Zero-range trimers of two identical ¹⁷³Yb fermions and one ⁷Li atom

Two identical ¹⁷³Yb fermions and one ⁷Li atom are at rest in the continuum, with orbital angular momentum L = 1. Units are such that ħ²/2m = 7/173 and 1. The ¹⁷³Yb–⁷Li pairs alone have zero-range s-wave forces, which act only while the third particle's wave number q is below Λ = 1. The scattering length is a = −30, −100, −1000, ∞, 1000, 200 or 10. Enclose the trimers' energies E = −B.

Bounds and ranges are rounded outwards (lower ends down, upper ends up), with λ rounded up. Percentage excesses and successive ratios come from the printed bounds.

Counting levels. Below the dimer threshold, the number of levels under −B equals the number of eigenvalues above 1 of the Skorniakov–Ter-Martirosian kernel K(q, q′) on 0 < q < Λ (Birman–Schwinger). With k = ħ²/2m, a pair ij and its spectator l have kinetic energy κp² + νq², where κ = kᵢ + kⱼ and ν = kₗ + kᵢkⱼ/κ, and d(q) is the pair's inverse scattering amplitude. Passing a particle k from a pair κ to a pair κ′ contributes w/(π sin φ) times the Legendre function Q₁(z) = z artanh(1/z) − 1, where sin φ = k/√(κκ′) and w counts the exchanges; the signs from Fermi statistics and from odd L cancel:
¹⁷³Yb–⁷Li has κ = 180/173 and ν ≈ 0.07935, so d(q) = √(0.07627q² + (173/180)B) − 1/a;
w = 1 and sin φ ≈ 0.9611 give K ≈ 0.3312 Q₁[((180/173)q² + (180/173)q′² + B)/(2qq′)]/√(d(q) d(q′)).
These decimals are rounded, and everything is calculated from the unrounded κ, ν and sin φ.

Scale invariance. At B = 1/a = 0 and without the cut-off, K multiplies q^(is − 1/2) by 2[s cosh(φs) − cot φ sinh(φs)]/[(1 + s²) sin 2φ sinh(πs/2)]. At s = 0 and φ ≈ 1.2910 this becomes 4(1 − φ cot φ)/(π sin 2φ), which is at most λ = 1.509. It falls to 1 at s₀ ∈ [1.41804, 1.41805], so when every a is infinite there is an Efimov tower, with energy ratios tending to exp(2π/s₀) ≈ 84.0. Since Q₁ is positive and falls as B grows, Schur's test rules out levels below −B if d(q) ≥ λq√(ν/κ) for all q < Λ. Take a = −100. The worst q is Λ, so B ≤ κ(λΛ√(ν/κ) + 1/a)² − νΛ² ≤ 0.0928.

Sharper tests. A trace of K² or K⁴ below 1 also excludes levels. For two-sided bounds, K is interpolated at n Gauss points on each of about 15 panels (more at shallower depths). Analyticity bounds the error in the Hilbert–Schmidt norm by a δ ∝ 3⁻ⁿ, and no eigenvalue moves by more. For the lowest level:
test | B ≥ | B ≤ | its excess over the best lower bound | time
Schur's test | – | 0.0928 | 8642% | <0.01 s
tr K² < 1 | – | 0.00373 | 251% | 0.1 s
tr K⁴ < 1 | – | 0.00141 | 33% | 0.2 s
n = 7, δ ≈ 0.94 | – | – | skipped, as δ is large | 0.05 s
n = 10, δ ≈ 0.035 | 0.00053 | 0.0018 | 70% | 0.2 s
n = 14, δ ≈ 0.00043 | 0.00105 | 0.00107 | 0.79% | 0.3 s
n = 19, δ ≈ 1.8×10⁻⁶ | 0.00106160 | 0.00106168 | 0.0075% | 0.5 s
At that level K's largest eigenvalues in size are about 1.000, 0.560, 0.318, 0.188 and 0.115; all but the 1 are slack in the traces. As the depth below threshold shrinks, the three highest eigenvalues rise (uncertified; the trace runs over all, unrounded):
depth | first | second | third | tr K²
0.1 | 0.2467 | 0.0508 | 0.0128 | 0.06362
0.01 | 0.7162 | 0.2923 | 0.1308 | 0.6208
0.001 | 1.005 | 0.5661 | 0.3229 | 1.494
0.0001 | 1.102 | 0.7179 | 0.4653 | 2.127
1×10⁻⁵ | 1.121 | 0.7634 | 0.5226 | 2.399
1×10⁻⁷ | 1.124 | 0.7714 | 0.5354 | 2.483
1×10⁻⁹ | 1.124 | 0.7714 | 0.5356 | 2.485

The spectrum, with n = 19 (14 for the last column) and up to five levels. Depths are measured from the threshold.
a | threshold B | depths of the levels | any other is shallower than
−30 | 0 | none found | 8×10⁻¹³
−100 | 0 | [0.001061, 0.001062] | 8×10⁻¹³
−1000 | 0 | [0.002217, 0.002218]; [1.248×10⁻⁵, 1.249×10⁻⁵] | 8×10⁻¹³
∞ | 0 | [0.0023574, 0.0023576]; [2.7568×10⁻⁵, 2.7572×10⁻⁵]; [3.2808×10⁻⁷, 3.2818×10⁻⁷]; [3.9052×10⁻⁹, 3.9070×10⁻⁹]; [4.6485×10⁻¹¹, 4.6513×10⁻¹¹] | –
1000 | 1.040×10⁻⁶ | [0.002499, 0.002500]; [4.458×10⁻⁵, 4.460×10⁻⁵]; [2.405×10⁻⁶, 2.406×10⁻⁶]; [2.221×10⁻⁷, 2.222×10⁻⁷] | 1×10⁻¹⁰
200 | 2.601×10⁻⁵ | [0.003066, 0.003067]; [0.0001172, 0.0001173]; [1.102×10⁻⁵, 1.103×10⁻⁵]; [7.028×10⁻⁸, 7.037×10⁻⁸] | 3×10⁻⁹
10 | 0.01040 | [0.01499, 0.01500]; [0.001088, 0.001089] | 1×10⁻⁶
At a = ∞ successive ratios lie in [85.49, 85.52], [84.00, 84.05], [83.97, 84.04] and [83.95, 84.05], against the limit of about 84.0. At a = −100 and −1000 the trimer is Borromean, as no pair binds.